Do the charges −1, −1 and 1.2 bind at masses 1, 0.8 and 1/2?

In the 3D continuum (ħ = 1), three particles with masses 1, 0.8 and 1/2 and charges −1, −1 and 1.2 have
H = p₁²/2 + 5p₂²/8 + p₃² + 1/r₁₂ − 1.2/r₁₃ − 1.2/r₂₃.
E is the bottom of the spectrum at zero total momentum.

Final and intermediate bounds are rounded outwards (lower ones down, upper ones up), with their coefficients rounded in the safe direction. Percentages come from the printed numbers.

1. The threshold. The atom 13 has reduced mass 1/3 and energy −0.24 and the atom 23 has reduced mass 4/13 and energy −72/325, so binding means E < −0.24. Far away, particle 2 feels −1/(5r), which guarantees some binding but not how much.

2. One exponential. Any state's mean energy bounds E from above. Put r₁₂ = x + y, r₁₃ = x + z, r₂₃ = y + z, with volume r₁₂r₁₃r₂₃ dx dy dz. For the weight exp(−αx − βy − γz), let Π = αβγ. In units of 1/Π³, the overlap (the integral of 1) is 2(α + β + γ)(αβ + αγ + βγ) − 4Π, and the integral of 1/r₁₂ is 2α²β² + (α + β + γ)Π. By parts, ψ = e^(−F) has ⟨p²⟩ = ⟨∇²F⟩/2. Between two exponentials with exponents a, b and a′, b′ at a particle, its p² gives (a + b)(a′ + b′) − (ab′ + a′b)(1 − cos θ), with θ the angle there, and the integral of 1 − cos θ₁ is 4α²(β + γ). Take ψ = exp(−3r₁₃/2 − r₂₃).
ψ² has (α, β, γ) = (3, 2, 5), Π = 30 and overlap 2·10·31 − 4·30 = 500. 1/r₁₂ gives 2·6² + 300 = 372, 1/r₁₃ gives 2·15² + 300 = 750 and 1/r₂₃ gives 2·10² + 300 = 500.
Then p₁² gives (3/2)·750 = 1125, p₂² gives 500 and p₃² gives (3/2)·750 + 500 = 1625. The kinetic energy is (1/2)·1125 + (5/8)·500 + 1625 = 2500 and the net attraction is −372 + 1.2·750 + 1.2·500 = 1128.
Multiplying the exponents by λ gives ⟨H⟩ ≤ 5λ² − 2.256λ. At λ = 0.2256, E ≤ −2.256²/(4·5) ≤ −0.25447. That is 6.0% below −0.24.

3. Two exponentials. Take ψ = φ + 0.9χ, with φ = exp(−4r₁₃ − 9r₂₃) and χ = exp(−r₁₂ − 9r₁₃ − 2r₂₃).
φ² has (α, β, γ) = (8, 18, 26), Π = 3744 and overlap 2·52·820 − 4·3744 = 70304. 1/r₁₂ gives 2·144² + 194688 = 236160, 1/r₁₃ gives 2·208² + 194688 = 281216 and 1/r₂₃ gives 2·468² + 194688 = 632736.
Then p₁² gives 4·281216 = 1124864, p₂² gives 9·632736 = 5694624 and p₃² gives 4·281216 + 9·632736 = 6819488. The kinetic energy is (1/2)·1124864 + (5/8)·5694624 + 6819488 = 10941060 and the net attraction is −236160 + 1.2·281216 + 1.2·632736 = 860582.4.
φχ has (α, β, γ) = (14, 12, 24), Π = 4032 and overlap 2·50·792 − 4·4032 = 63072. 1/r₁₂ gives 2·168² + 201600 = 258048, 1/r₁₃ gives 2·336² + 201600 = 427392 and 1/r₂₃ gives 2·288² + 201600 = 367488. The three 1 − cos θ give 28224, 21888 and 59904.
Then p₁² gives 40·63072 − 4·28224 = 2409984, p₂² gives 27·63072 − 9·21888 = 1505952 and p₃² gives 143·63072 − 89·59904 = 3687840. The kinetic energy is (1/2)·2409984 + (5/8)·1505952 + 3687840 = 5834052 and the net attraction is −258048 + 1.2·427392 + 1.2·367488 = 695808.
χ² has (α, β, γ) = (20, 6, 22), Π = 2640 and overlap 2·48·692 − 4·2640 = 55872. 1/r₁₂ gives 2·120² + 126720 = 155520, 1/r₁₃ gives 2·440² + 126720 = 513920 and 1/r₂₃ gives 2·132² + 126720 = 161568.
Then p₁² gives 155520 + 9·513920 = 4780800, p₂² gives 155520 + 2·161568 = 478656 and p₃² gives 9·513920 + 2·161568 = 4948416. The kinetic energy is (1/2)·4780800 + (5/8)·478656 + 4948416 = 7637976 and the net attraction is −155520 + 1.2·513920 + 1.2·161568 = 655065.6.
Relative to φ², the other two have the weights 1.8·(13/14)³ ≈ 1.441181 and 0.81·(78/55)³ ≈ 2.310366. The sums are about 290287 for the norm, 36995500 for the kinetic energy and 3376810 for the attraction.
Multiplying the exponents by λ gives ⟨H⟩ ≤ 127.445λ² − 11.6326λ. At λ ≈ 0.04564, E ≤ −11.6326²/(4·127.445) ≤ −0.26544.

Result: E ≤ −0.26544. The system is bound by at least 0.26544 − 0.24 = 0.02544, or about 10.6% of the atom's binding energy. A large basis gives −0.27287 (uncertified), so the proof finds about 77% of the binding.
Step 3's state has ⟨1/r₁₂⟩ ≤ 0.153, ⟨1/r₁₃⟩ ≈ 0.328 and ⟨1/r₂₃⟩ ≈ 0.241. So it stays below −0.24 while the coefficient of 1/r₁₂ is under 1 + 0.02544/0.153 ≥ 1.16.

Second case. Three particles with masses 1, 0.8 and 1/2 and charges −1, −0.95 and 1.2 have
H = p₁²/2 + 5p₂²/8 + p₃² + 0.95/r₁₂ − 1.2/r₁₃ − 1.14/r₂₃.

1. The threshold. The atom 13 has reduced mass 1/3 and energy −0.24 and the atom 23 has reduced mass 4/13 and energy −3249/16250, so binding means E < −0.24. Far away, particle 2 feels −0.19/r, which guarantees some binding but not how much.

2. One exponential. Take ψ = exp(−r₁₂/2 − 7r₁₃ − 5r₂₃/2).
ψ² has (α, β, γ) = (15, 6, 19), Π = 1710 and overlap 2·40·489 − 4·1710 = 32280. 1/r₁₂ gives 2·90² + 68400 = 84600, 1/r₁₃ gives 2·285² + 68400 = 230850 and 1/r₂₃ gives 2·114² + 68400 = 94392.
Then p₁² gives (1/2)·84600 + 7·230850 = 1658250, p₂² gives (1/2)·84600 + (5/2)·94392 = 278280 and p₃² gives 7·230850 + (5/2)·94392 = 1851930. The kinetic energy is (1/2)·1658250 + (5/8)·278280 + 1851930 = 2854980 and the net attraction is −0.95·84600 + 1.2·230850 + 1.14·94392 = 304256.88.
Multiplying the exponents by λ gives ⟨H⟩ ≤ 88.4443λ² − 9.42555λ. At λ ≈ 0.05329, E ≤ −9.42555²/(4·88.4443) ≤ −0.25112. That is 4.6% below −0.24.

3. Two exponentials. Take ψ = φ + 0.8χ, with φ = exp(−r₁₂ − 9r₁₃ − 2r₂₃) and χ = exp(−4r₁₃ − 9r₂₃).
φ² has (α, β, γ) = (20, 6, 22), Π = 2640 and overlap 2·48·692 − 4·2640 = 55872. 1/r₁₂ gives 2·120² + 126720 = 155520, 1/r₁₃ gives 2·440² + 126720 = 513920 and 1/r₂₃ gives 2·132² + 126720 = 161568.
Then p₁² gives 155520 + 9·513920 = 4780800, p₂² gives 155520 + 2·161568 = 478656 and p₃² gives 9·513920 + 2·161568 = 4948416. The kinetic energy is (1/2)·4780800 + (5/8)·478656 + 4948416 = 7637976 and the net attraction is −0.95·155520 + 1.2·513920 + 1.14·161568 = 653147.52.
φχ has (α, β, γ) = (14, 12, 24), Π = 4032 and overlap 2·50·792 − 4·4032 = 63072. 1/r₁₂ gives 2·168² + 201600 = 258048, 1/r₁₃ gives 2·336² + 201600 = 427392 and 1/r₂₃ gives 2·288² + 201600 = 367488. The three 1 − cos θ give 28224, 21888 and 59904.
Then p₁² gives 40·63072 − 4·28224 = 2409984, p₂² gives 27·63072 − 9·21888 = 1505952 and p₃² gives 143·63072 − 89·59904 = 3687840. The kinetic energy is (1/2)·2409984 + (5/8)·1505952 + 3687840 = 5834052 and the net attraction is −0.95·258048 + 1.2·427392 + 1.14·367488 = 686661.12.
χ² has (α, β, γ) = (8, 18, 26), Π = 3744 and overlap 2·52·820 − 4·3744 = 70304. 1/r₁₂ gives 2·144² + 194688 = 236160, 1/r₁₃ gives 2·208² + 194688 = 281216 and 1/r₂₃ gives 2·468² + 194688 = 632736.
Then p₁² gives 4·281216 = 1124864, p₂² gives 9·632736 = 5694624 and p₃² gives 4·281216 + 9·632736 = 6819488. The kinetic energy is (1/2)·1124864 + (5/8)·5694624 + 6819488 = 10941060 and the net attraction is −0.95·236160 + 1.2·281216 + 1.14·632736 = 834426.24.
Relative to φ², the other two have the weights 1.6·(55/84)³ ≈ 0.4491281 and 0.64·(55/78)³ ≈ 0.2243800. The sums are about 99974.22 for the norm, 12713170 for the kinetic energy and 1148775 for the attraction.
Multiplying the exponents by λ gives ⟨H⟩ ≤ 127.165λ² − 11.4907λ. At λ ≈ 0.04518, E ≤ −11.4907²/(4·127.165) ≤ −0.25957.

Result: E ≤ −0.25957. The system is bound by at least 0.25957 − 0.24 = 0.01957, or about 8.2% of the atom's binding energy. A large basis gives −0.26597 (uncertified), so the proof finds about 75% of the binding.
Step 3's state has ⟨1/r₁₂⟩ ≤ 0.147, ⟨1/r₁₃⟩ ≈ 0.348 and ⟨1/r₂₃⟩ ≈ 0.212. So it stays below −0.24 while the coefficient of 1/r₁₂ is under 0.95 + 0.01957/0.147 ≥ 1.08.